Order of two Bloch levels at k = (1/2, 0, 1/2) in a body-centred tetragonal lattice with space group I4₁/amd

A particle in the infinite continuum has H = −∇² + V, with

V = −0.6 C₁ + 0.6 C₂
C₁ = cos x cos z − sin y sin z
C₂ = cos x sin y sin 2z

The coordinates are the phases bᵢ·r of the conventional cell's reciprocal basis, so ∇² = ∂x² + ∂y² + 0.75∂z², with energies in units of ħ²b₁²/2m. Reciprocal vectors G = (h, j, l) have integer entries with h + j + l even, and |G|² = h² + j² + 0.75l².

At Bloch vector k = (1/2, 0, 1/2), sector A is even under (x, y, z) → (x, −y + π, z), and odd under (−x, −y, −z). Sector B is even under (−x, −y, −z) and (x, −y + π, z). Bound their lowest levels, E_A and E_B, and Δ = E_B − E_A.

Bounds are rounded outwards (lower ones down, upper ones up), and each term in a sum's upper bound is rounded up. Percentages, and bounds on Δ for this V, come from the printed numbers.

Term by term V ≥ −(0.6×2 + 0.6×1) = −1.8, and subdividing the cell proves V ≥ v = −1.45.

Sector A has symmetrized waves of kinetic energy 0.4375, 1.4375, 1.9375, …, of which nine are needed.

function | kinetic energy t | mean square
f₁ = sin(x/2 + z/2) | 0.4375 | 1/2
f₂ = cos(x/2 − z/2) sin y | 1.4375 | 1/4
f₃ = sin(x/2 − 3z/2) | 1.9375 | 1/2
f₄ = sin(3x/2 − z/2) | 2.4375 | 1/2
f₅ = cos(x/2 + 3z/2) sin y | 2.9375 | 1/4
f₆ = sin(3x/2 + 3z/2) | 3.9375 | 1/2
f₇ = cos(3x/2 − 3z/2) sin y | 4.9375 | 1/4
f₈ = cos(x/2 − 5z/2) sin y | 5.9375 | 1/4
f₉ = cos(3x/2 + 5z/2) sin y | 7.9375 | 1/4

C₁f₁ = −(1/4) f₁ − (1/2) f₂ − (1/4) f₃ + (1/4) f₄ + (1/2) f₅ + (1/4) f₆
C₂f₁ = (1/4) f₅ + (1/4) f₇ − (1/4) f₈ − (1/4) f₉
Vf₁ = 0.15 f₁ + 0.3 f₂ + 0.15 f₃ − 0.15 f₄ − 0.15 f₅ − 0.15 f₆ + 0.15 f₇ − 0.15 f₈ − 0.15 f₉

So f₁ has energy θ = 0.4375 + 0.15 = 0.5875, and squared couplings (after normalization) w₂ = 0.3²/2 = 0.045, w₃ = 0.15² = 0.0225, w₄ = 0.15² = 0.0225, w₅ = 0.15²/2 = 0.01125, w₆ = 0.15² = 0.0225, w₇ = 0.15²/2 = 0.01125, w₈ = 0.15²/2 = 0.01125 and w₉ = 0.15²/2 = 0.01125. Orthogonal to f₁, H ≥ t + v ≥ 1.4375 − 1.45 = −0.0125. By the Schur complement, any E below −0.0125 with Σ w/(t + v − E) ≤ θ − E is a lower bound. At E = −0.09 the sum is 0.045/0.0775 + 0.0225/0.5775 + 0.0225/1.0775 + 0.01125/1.5775 + 0.0225/2.5775 + 0.01125/3.5775 + 0.01125/4.5775 + 0.01125/6.5775 ≤ 0.581 + 0.039 + 0.021 + 0.008 + 0.009 + 0.004 + 0.003 + 0.002 = 0.667, and θ − E = 0.6775, so E_A ≥ −0.09. Temple's inequality gives nothing from f₁, since −0.0125, the bound on the sector's second level, doesn't exceed θ. V averages −0.15 in f₂, so f₁ + u f₂ has energy (0.5875 + 0.3 u + 0.64375 u²)/(1 + 0.5 u²), and u = −0.4 gives E_A ≤ 0.53.

Sector B starts at t = 0.4375, 1.4375, 1.9375, …, of which nine are needed.

function | t | mean square
g₁ = cos(x/2 + z/2) | 0.4375 | 1/2
g₂ = sin(x/2 − z/2) sin y | 1.4375 | 1/4
g₃ = cos(x/2 − 3z/2) | 1.9375 | 1/2
g₄ = cos(3x/2 − z/2) | 2.4375 | 1/2
g₅ = sin(x/2 + 3z/2) sin y | 2.9375 | 1/4
g₆ = cos(3x/2 + 3z/2) | 3.9375 | 1/2
g₇ = sin(3x/2 − 3z/2) sin y | 4.9375 | 1/4
g₈ = sin(x/2 − 5z/2) sin y | 5.9375 | 1/4
g₉ = sin(3x/2 + 5z/2) sin y | 7.9375 | 1/4

C₁g₁ = (1/4) g₁ + (1/2) g₂ + (1/4) g₃ + (1/4) g₄ − (1/2) g₅ + (1/4) g₆
C₂g₁ = (1/4) g₅ − (1/4) g₇ − (1/4) g₈ + (1/4) g₉
Vg₁ = −0.15 g₁ − 0.3 g₂ − 0.15 g₃ − 0.15 g₄ + 0.45 g₅ − 0.15 g₆ − 0.15 g₇ − 0.15 g₈ + 0.15 g₉

Here θ = 0.4375 − 0.15 = 0.2875, and w₂ = 0.3²/2 = 0.045, w₃ = 0.15² = 0.0225, w₄ = 0.15² = 0.0225, w₅ = 0.45²/2 = 0.10125, w₆ = 0.15² = 0.0225, w₇ = 0.15²/2 = 0.01125, w₈ = 0.15²/2 = 0.01125 and w₉ = 0.15²/2 = 0.01125. E must stay below 1.4375 − 1.45 = −0.0125. At E = −0.16 the sum is 0.045/0.1475 + 0.0225/0.6475 + 0.0225/1.1475 + 0.10125/1.6475 + 0.0225/2.6475 + 0.01125/3.6475 + 0.01125/4.6475 + 0.01125/6.6475 ≤ 0.306 + 0.035 + 0.020 + 0.062 + 0.009 + 0.004 + 0.003 + 0.002 = 0.441, and θ − E = 0.4475, so E_B ≥ −0.16. Temple fails, as −0.0125 ≤ θ. V averages 0.15 in g₂, so g₁ + u g₂ has energy (0.2875 − 0.3 u + 0.79375 u²)/(1 + 0.5 u²), and u = 0.22 gives E_B ≤ 0.26.

So far −0.69 ≤ Δ ≤ 0.35, which leaves the order open. Now let P project on a sector's n functions of least kinetic energy, listed above or not. Ritz's upper bound ignores the rest. Schur's lower bound keeps the couplings to them, but lowers V to −1.45 among them. Aronszajn's lowers W = V + 1.45 ≥ 0 to WP(PWP)⁻¹PW, and also bounds the second level, which Temple's inequality needs.

sector | n | Ritz (upper) | Schur | Aronszajn | Temple | (upper − best lower)/splitting | time
A | 1 | 0.59 | −0.09 | −0.06 | no bound | 226% | 5 ms
A | 3 | 0.490 | 0.428 | 0.430 | 0.245 | 21% | 4 ms
A | 7 | 0.472 | 0.451 | 0.452 | 0.367 | 7.0% | 5 ms
A | 16 | 0.4595 | 0.4566 | 0.4567 | 0.4349 | 0.97% | 6 ms
A | 37 | 0.457157 | 0.457141 | 0.457141 | 0.456833 | 0.0056% | 9 ms
A | 82 | 0.45714244 | 0.45714230 | 0.45714230 | 0.45713822 | 4.9×10⁻⁵% | 21 ms
B | 1 | 0.29 | −0.16 | −0.12 | no bound | 143% | 4 ms
B | 3 | 0.25 | 0.11 | 0.12 | −0.03 | 45% | 5 ms
B | 7 | 0.182 | 0.166 | 0.167 | 0.132 | 5.2% | 4 ms
B | 16 | 0.1726 | 0.1693 | 0.1694 | 0.1568 | 1.1% | 5 ms
B | 37 | 0.169893 | 0.169869 | 0.169869 | 0.169648 | 0.0084% | 8 ms
B | 82 | 0.16987163 | 0.16987148 | 0.16987148 | 0.16986902 | 5.2×10⁻⁵% | 18 ms

Hence −0.28727096 ≤ Δ ≤ −0.28727067, and B is lower. Among all the levels at this k (uncertified), E_A is band 2 and E_B is band 1.

First-order perturbation theory gives Δ = −0.3. Second order gives 0.5875 − 0.045/1 − 0.0225/1.5 − 0.0225/2 − 0.01125/2.5 − 0.0225/3.5 − 0.01125/4.5 − 0.01125/5.5 − 0.01125/7.5 ≈ 0.4993 for A, which is provably too high, by about 15% of |Δ|. For B it gives 0.2875 − 0.045/1 − 0.0225/1.5 − 0.0225/2 − 0.10125/2.5 − 0.0225/3.5 − 0.01125/4.5 − 0.01125/5.5 − 0.01125/7.5 ≈ 0.1633, which is provably too low, by about 2.3% of |Δ|.

With λV in place of V, the two unrounded second-order sums predict Δ ≈ −0.3 λ − 0.036 λ².

λ | predicted | certified Δ
−1 | 0.264 | [0.242, 0.243]
0.25 | −0.0773 | [−0.0767, −0.0766]
0.5 | −0.159 | [−0.154, −0.153]
1 | −0.336 | [−0.288, −0.287]
2 | −0.744 | [−0.373, −0.372]
4 | −1.78 | [−0.253, −0.252]